Lehmann's bounds on four ¹Ag levels of He₄⁶⁺ (60° rhombus, R = 0.8 bohr)

Two electrons move in the continuum around fixed nuclei: He(1), He(2), He(3) and He(4) go round a rhombus of side R, whose angle at He(1) is 60°, where R = 0.8. In atomic units Ĥ = h₁ + h₂ + 1/r₁₂, with h = −∇²/2 − 2/r_He(1) − 2/r_He(2) − 2/r_He(3) − 2/r_He(4). Energies omit the nuclear repulsion, 5·4/0.8 + 4/1.3856 ≈ 27.887. The point group is D2h, with He(1) at (0.69, 0, 0), He(2) at (0, 0.40, 0), He(3) at (−0.69, 0, 0) and He(4) at (0, −0.40, 0). In the sector ¹Ag (totally symmetric), the levels are E₀ ≤ E₁ ≤ …, with each multiplet counted once. Enclose the lowest few together.

Energy bounds are rounded outwards (lower ones and ρ down, upper ones up), and certified gaps are rounded up. Heights above E₀ and their percentages come from the printed bounds.

The states of h below −1.44 are counted by the eigenvalues above 1 of its Birman–Schwinger kernel. Expanding that in 2024 Sturmians, with a bound on the rest, shows that eigenvalue number 31 is at most 0.972, so there are only 30: 8×ag + 5×b₃u + 5×b₂u + 5×b₁u + 2×b₁g + 2×b₂g + 2×b₃g + au. Gaussian orbitals |i⟩ approximate those, and 3×ag + 2×b₃u + b₁g + b₂g + b₃g + b₂u more allow for correlation. Bounds on their residuals prove h ≥ Σ eᵢ|i⟩⟨i| − 1.44(1 − P), where P projects on all 39. These are the main ones used below, with their radius about the centre of charge, their mean inverse distance from each kind of centre (which shows where they sit) and their e:

orbital | √⟨r²⟩ | ⟨1/r_He(1)⟩ | ⟨1/r_He(2)⟩ | e
1ag | 0.623 | 1.47 | 1.96 | −10.312
1b₃u | 0.885 | 1.75 | 1.22 | −7.286
1b₂u | 0.847 | 1.08 | 1.80 | −6.611
2ag | 1.2 | 1.28 | 1.18 | −4.821
3ag | 1.4 | 0.90 | 0.88 | −4.014
4ag | 1.6 | 0.70 | 0.78 | −3.198
5ag | 2.5 | 0.57 | 0.57 | −2.435

Without repulsion a configuration has its bare energy, the sum of its e. A state with an electron outside P is only known to lie above −10.312 − 1.44 = −11.752, a ceiling on every bound from these orbitals. Bazley's projection restores part of the repulsion: by Cauchy–Schwarz, 1/r₁₂ is at least the operator that is (Q r₁₂ Q)⁻¹ on a set Q of configurations and 0 elsewhere, so that replacement lowers every level.

Alone in Q, a configuration is lifted by 1/⟨r₁₂⟩, which is less than its true ⟨1/r₁₂⟩, while the others stay at their bare energies. The lowest few are:

sector | configuration | bare | ⟨r₁₂⟩ | bare + 1/⟨r₁₂⟩ | ⟨1/r₁₂⟩
¹Ag | (1ag)² | −10.312 − 10.312 = −20.624 | 0.8059 | −19.38 | 1.60
¹Ag | 1ag 2ag | −10.312 − 4.821 = −15.133 | 1.205 | −14.30 | 1.20
¹Ag | (1b₃u)² | −7.286 − 7.286 = −14.572 | 1.123 | −13.68 | 1.28
¹Ag | 1ag 3ag | −10.312 − 4.014 = −14.326 | 1.452 | −13.64 | 0.905
¹Ag | 1ag 4ag | −10.312 − 3.198 = −13.510 | 1.581 | −12.88 | 0.775
¹Ag | (1b₂u)² | −6.611 − 6.611 = −13.222 | 1.082 | −12.30 | 1.28
¹Ag | 1ag 5ag | −10.312 − 2.435 = −12.747 | 2.416 | −12.33 | 0.570

That projection supplies a ρ ≤ Eₙ. Take the lowest n Ritz functions ψ of K correlated Gaussians, with upper bounds λ and residuals r = (Ĥ − λ)ψ. If their matrix of (Ĥ − x)(Ĥ − ρ) has k negative eigenvalues, then at least k levels lie between x and ρ, so Eₙ₋ₖ > x. That is Lehmann's bound. Even with half its kinetic energy, h is certified to stay above −12.8. So with T the electrons' kinetic energy and any s > 0, Ĥ + c ≥ (T + s)/2 for c = 25.6 + s/2. Dividing the product by Ĥ + c gives a weighted bound, in which (ρ + c)μ takes the place of ‖r‖² when x is near λ, for a certified μ ≥ 2⟨r|(T + s)⁻¹|r⟩. For comparison, "one by one" estimates the gap from applying that to single functions from the top down, each taking as its ρ the better of the result for the level above and Bazley's bound on it.

¹Ag has 11·12/2 (ag⊗ag) + 7·8/2 (b₃u⊗b₃u) + 6·7/2 (b₂u⊗b₂u) + 5·6/2 (b₁u⊗b₁u) + 3·4/2 (b₁g⊗b₁g) + 3·4/2 (b₂g⊗b₂g) + 3·4/2 (b₃g⊗b₃g) + 1·2/2 (au⊗au) = 149 configurations. With Q made from the lowest orbitals:

orbitals | size of Q | E₀ ≥ | E₁ ≥ | E₂ ≥ | E₃ ≥ | E₄ ≥
1 | 1 | −19.384 | −15.133 | −14.572 | −14.326 | −13.510
2 | 2 | −19.354 | −15.133 | −14.326 | −13.651 | −13.510
3 | 3 | −19.328 | −15.133 | −14.326 | −13.650 | −13.510
4 | 4 | −19.320 | −15.133 | −14.326 | −13.650 | −13.510
6 | 9 | −19.277 | −14.275 | −13.659 | −13.510 | −13.451
9 | 15 | −19.276 | −14.275 | −13.657 | −13.445 | −12.873
13 | 22 | −19.263 | −14.265 | −13.652 | −13.428 | −12.871
30 | 91 | −19.245 | −14.226 | −13.629 | −13.394 | −12.846
34 | 112 | −19.232 | −14.217 | −13.613 | −13.344 | −12.846
39 | 149 | −19.183 | −14.157 | −13.598 | −13.304 | −12.825

Take n = 4, ρ = −12.825, s = 5 and c = 28.1. In brackets is each Ritz value's gap to its weighted lower bound, with both rounded outwards:

K | λ₀ | λ₁ | λ₂ | λ₃ | seconds
8 | −18.977 (6.726) | −13.832 (5.847) | −13.368 (5.485) | −12.912 (5.067) | 0.9
16 | −19.061 (0.317) | −14.024 (5.153) | −13.510 (2.458) | −13.100 (1.979) | 2.1
32 | −19.091 (0.069) | −14.085 (0.873) | −13.557 (0.923) | −13.181 (1.007) | 5.2
64 | −19.100 (0.013) | −14.101 (0.094) | −13.571 (0.139) | −13.200 (0.349) | 15
128 | −19.1021 (0.0018) | −14.104 (0.014) | −13.573 (0.023) | −13.204 (0.060) | 46
256 | −19.10240 (0.00020) | −14.1048 (0.0018) | −13.5742 (0.0029) | −13.2048 (0.0080) | 170

At K = 256, the certified gaps compare with the estimates from the matrix's diagonal alone:

level | ‖r‖²/(ρ − λ) | unweighted gap | μ(ρ + c)/(ρ − λ) | weighted gap | one by one
E₀ | 0.646/6.27740 ≈ 0.10 | 0.11 | 7.70×10⁻⁵·15.275/6.27740 ≈ 0.00019 | 0.00020 | 0.00022
E₁ | 0.732/1.2798 ≈ 0.57 | 0.98 | 0.000144·15.275/1.2798 ≈ 0.0017 | 0.0018 | 0.0040
E₂ | 0.660/0.7492 ≈ 0.88 | 1.1 | 0.000138·15.275/0.7492 ≈ 0.0028 | 0.0029 | 0.0057
E₃ | 0.692/0.3798 ≈ 1.8 | 1.3 | 0.000198·15.275/0.3798 ≈ 0.0080 | 0.0080 | 0.0080

level | leading configurations (uncertified) | best enclosure | height above E₀
E₀ | (1ag)² 99% | [−19.10260, −19.10240] | —
E₁ | 1ag 2ag 86%, (1b₃u)² 10% | [−14.1066, −14.1048] | [4.99580, 4.99780] (±0.020%)
E₂ | 1ag 3ag 75%, (1b₃u)² 20% | [−13.5771, −13.5742] | [5.52530, 5.52840] (±0.028%)
E₃ | (1b₃u)² 66%, 1ag 3ag 21% | [−13.2128, −13.2048] | [5.88960, 5.89780] (±0.070%)